Building a superpotential for a spiked oscillator in four dimensions, one function at a time

In the continuum in four dimensions, H = −∇² + V(r) (ħ = 1, mass ½), with V(r) = r² + 100/r^(5/2). Bound the lowest level E with ℓ = 0 and with ℓ = 2 by factorizing H. Errors are relative to the kinetic energy.

Bounds are rounded outwards (lower ones down, upper ones up). Errors come from the printed numbers, unless stated otherwise; those marked "under" are worst cases, rounded up.

For ℓ = 0 and any φ(r), let A = d/dr − 3/(2r) + φ. On reduced radial functions H = A†A + L, where L = V + φ′ + 3φ/r − φ², so E ≥ inf L (Barta), as A†A ≥ 0. If the solution of Au = 0 has a finite norm and energy, it gives the upper bound ⟨L⟩. Maximizing inf L is a convex problem. Of 34 candidate terms, each step adds the one that does best and can be rounded and proved in interval arithmetic, with near ties going to the shorter formula. A few of the others, picked by rank, are compared with it, using unrounded and uncertified optima. The tables give each step's bounds, L at a few radii, and the time to round and prove the lower bound. Errors are measured from the middle of the node count's interval.

1. Alone, r leaves an error of 152%. Using r/√(100 + r²) instead would make it about the same, and using r/(100 + r²) instead would make it about the same. With φ = 0.2r, L = 100/r^(5/2) + 0.8 + 0.96r² ≥ 15.84, tightest at r ≈ 2.9. Here u = r^(3/2) exp(−0.1r²).
2. Adding 1/r^(5/4) removes 97% of the error. That gain would be 99% as large with r e^(−r), 83% with 1/(1 + r) and 23% with √r. With φ = 0.94r − 9.34/r^(5/4), L = 12.7644/r^(5/2) − 16.345/r^(9/4) + 17.5592/r^(1/4) + 3.76 + 0.1164r² ≥ 17.583, tightest at r ≈ 3.2. Here u = r^(3/2) exp(−37.36/r^(1/4) − 0.47r²).
3. Adding e^(−0.1r) removes 99% of the error. That gain would be about as large with 1/(10 + r), 96% with r/√(1 + r²) and 58% with √r. With φ = 0.989r − 9.034/r^(5/4) − 0.31404e^(−0.1r), L = 18.386844/r^(5/2) − 15.8095/r^(9/4) + 17.869252/r^(1/4) + 3.956 + 0.021879r² − 5.67407472e^(−0.1r)/r^(5/4) − 0.94212e^(−0.1r)/r + 0.031404e^(−0.1r) + 0.62117112r e^(−0.1r) − 0.0986211216e^(−0.2r) ≥ 17.62744, tightest at r ≈ 2.5 and 3.4.
4. Adding r/(1 + r²) removes 99% of the error. That gain would be 97% as large with 1/√r. With φ = 0.993937r − 9.1902/r^(5/4) − 0.431601e^(−0.1r) + 0.372527r/(1 + r²), φ′ = 0.993937 + 11.48775/r^(9/4) + 0.0431601e^(−0.1r) − 0.372527(1 + r)(r − 1)/(1 + r²)² and L ≥ 17.6280777, tightest at r ≈ 3.2 and 4.4.

A validated node count gives 17.62808186 < E < 17.62808187, with a kinetic energy near 1.18.
step | lower | error | upper | error | L(2) | L(2.6) | L(3.1) | L(3.6) | L(4) | time
1 | 15.84 | 152% | 26.79 | 776% | 22.32 | 16.46 | 15.94 | 17.31 | 19.29 | 8 ms
2 | 17.583 | 3.8% | 17.62850 | 0.035% | 17.811 | 17.642 | 17.584 | 17.620 | 17.715 | 60 ms
3 | 17.62744 | 0.054% | 17.62808250 | 0.000054% | 17.63440 | 17.62757 | 17.62768 | 17.62757 | 17.62946 | 0.1 s
4 | 17.6280777 | 0.00035% | 17.628081869 | under 8×10⁻⁷% | 17.6281059 | 17.6280814 | 17.6280783 | 17.6280790 | 17.6280793 | 0.3 s

Refitting without one term multiplies the final unrounded error by 39000 (r), 9800 (1/r^(5/4)), 650 (e^(−0.1r)) and 180 (r/(1 + r²)). At step 4 the dual optimum (uncertified), the lowest-energy distribution that these terms can't rule out, puts probabilities 0.20, 0.74 and 0.06 at r ≈ 2.29, 3.17 and 4.40. Its ⟨r⟩ ≈ 3.07 and ⟨V⟩ ≈ 16.5 compare with the true 3.07 and 16.5.

For ℓ = 2, L = V + φ′ + 7φ/r − φ².

1. Alone, r leaves an error of 67%. Using r/√(100 + r²) instead would make it about the same, and using r/(100 + r²) instead would make it about the same. With φ = 0.4r, L = 100/r^(5/2) + 3.2 + 0.84r² ≥ 17.16, tightest at r ≈ 3.0. Here u = r^(7/2) exp(−0.2r²).
2. Adding 1/r^(5/4) removes 99.5% of the error. That gain would be 97% as large with r e^(−r). With φ = 0.972r − 7.678/r^(5/4), L = 41.048316/r^(5/2) − 44.1485/r^(9/4) + 14.926032/r^(1/4) + 7.776 + 0.055216r² ≥ 18.5185, tightest at r ≈ 3.2. Here u = r^(7/2) exp(−30.712/r^(1/4) − 0.486r²).
3. Adding r e^(−0.04r²) removes 95% of the error. That gain would be 97% as large with r/(25 + r²). With φ = 0.986r − 7.634/r^(5/4) − 0.02515r e^(−0.04r²), L = 41.722044/r^(5/2) − 43.8955/r^(9/4) + 15.054248/r^(1/4) + 7.888 + 0.027804r² − 0.3839902e^(−0.04r²)/r^(1/4) − 0.2012e^(−0.04r²) + 0.0516078r²e^(−0.04r²) − 0.0006325225r²e^(−0.08r²) ≥ 18.52478, tightest at r ≈ 2.6 and 3.5.

A validated node count gives 18.52508906 < E < 18.52508907, with a kinetic energy near 2.04.
step | lower | error | upper | error | L(2) | L(2.6) | L(3.1) | L(3.6) | L(4) | time
1 | 17.16 | 67% | 20.13 | 79% | 24.24 | 18.05 | 17.18 | 18.15 | 19.77 | 10 ms
2 | 18.5185 | 0.32% | 18.525110 | 0.0010% | 18.5234 | 18.5264 | 18.5192 | 18.5238 | 18.5454 | 40 ms
3 | 18.52478 | 0.015% | 18.52508950 | 0.000021% | 18.53334 | 18.52480 | 18.52486 | 18.52480 | 18.52504 | 0.1 s

At step 3 the dual optimum (uncertified), the lowest-energy distribution that these terms can't rule out, puts probabilities 0.46 and 0.54 at r ≈ 2.61 and 3.59. Its ⟨r⟩ ≈ 3.14 and ⟨V⟩ ≈ 16.5 compare with the true 3.14 and 16.5.

These factorizations alone put the excitation energy between 0.89669 and 0.89702.